How much charge puts AlHe¹⁴⁺'s 1sσ level at −112.5?

An electron in ℝ³ has H = −½Δ − λ(13/r_A + 2/r_B) in atomic units, with A and B fixed 0.1 apart. 1sσ is the lowest level with axial angular momentum 0. We enclose the coupling λ at which its energy is −112.5.

Bounds are rounded outwards (lower ones down, upper ones up), and the denominator ⟨P·WP⟩ is rounded down. Gaps come from the printed bounds.

Put ξ = (r_A+r_B)/0.1, η = (r_B−r_A)/0.1 and ψ = e^(−0.75ξ)P(ξ,η). Times 2r_Ar_B, the equation becomes LP = λWP, with W = 1.5ξ + 1.1η ≥ 0.4 and
LP = −(ξ²−1)(P_ξξ − 1.5P_ξ) − 2ξ(P_ξ − 0.75P) − (1−η²)(P_ηη − 0.5625P) + 2ηP_η.
L is symmetric for the weight e^(−1.5ξ), under which ξ and η are independent, with ⟨ξ⟩ = 5/3, ⟨ξ²⟩ = 29/9, ⟨η²⟩ = 1/3, ⟨η⁴⟩ = 1/5, ⟨η⁶⟩ = 1/7, ⟨η⁸⟩ = 1/9 and ⟨η¹⁰⟩ = 1/11.

λ is the lowest eigenvalue of this problem, and Temple's bound needs a floor ρ under the second. The values of 1/λ are the eigenvalues of the attraction relative to −½Δ + 112.5. For one charge Z they are (1/15)Z times 1 (once), 1/2, 1/3, …, from hydrogen's levels at m = 0. By Weyl's inequality, the sum's second is at most A's second plus B's first. So 1/λ₂ ≤ (13/15)(1/2) + (2/15)(1), and ρ = 30/17 will do. Adding the two top ones already gives λ ≥ 1.

L acts as
L(1) = 0.5625 + 1.5ξ − 0.5625η²,
L(η) = 2.5625η + 1.5ξη − 0.5625η³,
L(η²) = −2 + 6.5625η² + 1.5ξη² − 0.5625η⁴,
L(η³) = −6η + 12.5625η³ + 1.5ξη³ − 0.5625η⁵,
so P = 17 + 10η + 4η² + η³ has LP = 1.5625 + 25.5ξ + 19.625η + 15ξη + 16.6875η² + 6ξη² + 6.9375η³ + 1.5ξη³ − 2.25η⁴ − 0.5625η⁵ and WP = 25.5ξ + 18.7η + 15ξη + 11η² + 6ξη² + 4.4η³ + 1.5ξη³ + 1.1η⁴.
Then ⟨P·LP⟩/⟨P·WP⟩ ≈ 1148.488/1088.527, the mean, is between 1.05508 and 1.05509, so λ ≤ 1.05509. The residual f = LP − 1.06WP is
1.5625 − 1.53ξ − 0.197η − 0.9ξη + 5.0275η² − 0.36ξη² + 2.2735η³ − 0.09ξη³ − 3.416η⁴ − 0.5625η⁵.
Averaged over η, f² is about 7.337 − 9.162ξ + 3.038ξ², and its exact coefficients give ⟨f²⟩ ≤ 1.86. The variance is at most ⟨f²/W⟩/⟨P·WP⟩, and W ≥ 0.4 puts that under 1.86/(0.4×1088.527) ≤ 0.00428. Temple's bound, mean − variance/(ρ − mean), is λ ≥ 1.05508 − 0.00428/(30/17 − 1.05509) ≥ 1.0490.

Goerisch's device recovers what W ≥ 0.4 wastes: for any polynomial w, ⟨f²/W⟩ ≤ 2⟨fw⟩ − ⟨Ww²⟩ + ⟨(f−Ww)²⟩/0.4. From 4.65 at w = 0, the best w of degrees (0,1) in ξ and η gives 3.45 (λ ≥ 1.05061), (1,2) gives 1.23 (λ ≥ 1.05348), (1,4) gives 1.08 (λ ≥ 1.05368), (2,6) gives 0.750 (λ ≥ 1.05410) and (4,8) gives 0.640 (λ ≥ 1.05425).

At w = 0, dropping any term but the 17 from 17 + 10η + 4η² + η³ leaves [0.19, 1.15] without 10η, [0.88, 1.07] without 4η² and [1.037, 1.056] without η³.

Lehmann's method maximizes Temple's bound over all P of given degrees in ξ and η, still with ρ = 30/17. The small w has the same degrees as P, and the large w, which the gap refers to, one more in ξ and two more in η. Each row raises whichever degree turns out to help more.
degrees | λ ≥ (small w) | λ ≥ (large w) | λ ≤ | gap/λ | time
(0,0) | 0.292 | 0.916 | 1.150 | 22% | 2 ms
(0,1) | 0.961 | 1.035 | 1.063 | 2.7% | 3 ms
(0,2) | 1.0462 | 1.0527 | 1.0553 | 0.25% | 4 ms
(0,3) | 1.05173 | 1.05413 | 1.05503 | 0.085% | 6 ms
(1,3) | 1.05431 | 1.05465 | 1.05482 | 0.016% | 20 ms
(2,3) | 1.054624 | 1.054744 | 1.054804 | 0.0057% | 40 ms
(2,4) | 1.054725 | 1.054774 | 1.054801 | 0.0026% | 50 ms
(3,4) | 1.0547815 | 1.0547927 | 1.0547997 | 0.00066% | 0.1 s
(4,4) | 1.0547938 | 1.0547972 | 1.0547995 | 0.00022% | 0.2 s

By scaling, charges 13 and 2 at the distance 0.1λ have the energy (−112.5)/λ². By the virial theorem, distance times energy falls as they part, so AlHe¹⁴⁺ at 0.1 has 1sσ above (−112.5)/1.054797 ≥ −106.7.